The shared triton in HCNHNCH⁺

In HCNHNCH⁺, let x be the part of the nuclei's displacement that changes sign when the triton moves from one N to the other, and y the accompanying part that does not, in mass-weighted units of 0.409 and 0.459 √u Å. In cm⁻¹, on the whole plane,

H = −101 ∂²/∂x² − 79.9 ∂²/∂y² + V(x) + 699(y − x²)², V = 280x² + 160.9x⁴.

The surface was fitted to MP2/def2-TZVPP energies near the valley, for |x| ≤ 1.25 (rms error 6 cm⁻¹); the rounded numbers define H. With other modes frozen and an approximate barrier, its splittings can be far from the molecule's. Bound the lowest levels that are even and odd in x, E₀ and E₁, and δ = E₁ − E₀. All claims are about this model, not about experiment.

Bounds, including intermediate ones and derived ones, are rounded outwards (lower ones down, upper ones up). Percentages and values of δ come from the printed numbers.

The valley y = x² has one minimum, at the centre. At each x, the motion in y is an oscillator with ground energy √(79.9·699) ≥ 236.326. Replacing it by that number lowers H (Brattsev and Epstein's form of the Born–Oppenheimer bound). The remaining −101 d²/dx² + V has certified levels above 198.935 and 640.905, so E₀ and E₁ are at least 435.261 and 877.231.

The same oscillator state, f(x)exp(−a(y − x²)²/2) with a = √(699/79.9), gives Born and Huang's upper bounds. Its dependence on x adds 2·101·ax² ≤ 597.5x² to V, and the levels are at most 546.687 and 1189.971. Holding the Gaussian at y = 0.18 instead turns V into 22.6476 + 28.36x² + 859.9x⁴, and gives 482.655 and 1055.071.

For a convergent lower bound, set aside 0.1 of the spring as a fixed oscillator:

699(y − x²)² = 69.9(y − 0.18)² + 629.1S² − (69.9/0.9)(x² − 0.18)², S = y − 0.18 − (x² − 0.18)/0.9.

V plus the negative term is about −18730.02 + 2804.96x² + 83.2333(x² − 15)². So H is two oscillators, with quanta 1064.5 and 149.47, plus squares. Bazley and Fox's S² ≥ SPS, with P the projector on products of N states in x, of one parity, and L in y, and the like for the other square, leaves a finite matrix. The upper ends are Ritz values in (N + 1) × (L + 1) states. Past 8 × 6, each row is the tightest on E₀ of three sizes tried.

N × L | E₀ | E₁ | δ | time
3 × 2 | [−11519, 519] | [−10379, 1031] | [−10898, 12550] | 20 ms
4 × 3 | [−9196, 513] | [−8105, 999] | [−8618, 10195] | 30 ms
6 × 4 | [−4771, 486] | [−3711, 988] | [−4197, 5759] | 30 ms
8 × 6 | [−236, 476] | [821, 976] | [345, 1212] | 40 ms
11 × 8 | [468.9, 473.1] | [966.9, 971.8] | [493.8, 502.9] | 70 ms
11 × 14 | [471.757, 471.845] | [970.359, 970.443] | [498.51, 498.69] | 200 ms
11 × 24 | [471.81726, 471.81741] | [970.417603, 970.417694] | [498.60019, 498.60044] | 400 ms

This passes the adiabatic lower bound at 11 × 8. Relative to the zero-point energy 472, that bound is off by 7.7%, Born and Huang's by 16% and the fixed Gaussian's by 2.3%. For this model of HCNHNCH⁺ with a triton, the best bounds above give 498.60019 ≤ δ ≤ 498.60044. Differences of one-sided bounds are not bounds: the valley alone gives δ ≈ 441.97 (too low), Born and Huang's state gives δ ≈ 643.284 (too high) and the fixed Gaussian gives δ ≈ 572.416 (too high).

Gaps and ratios use the printed bounds unless stated. Intermediate decimals and uncertified values are each rounded from full precision.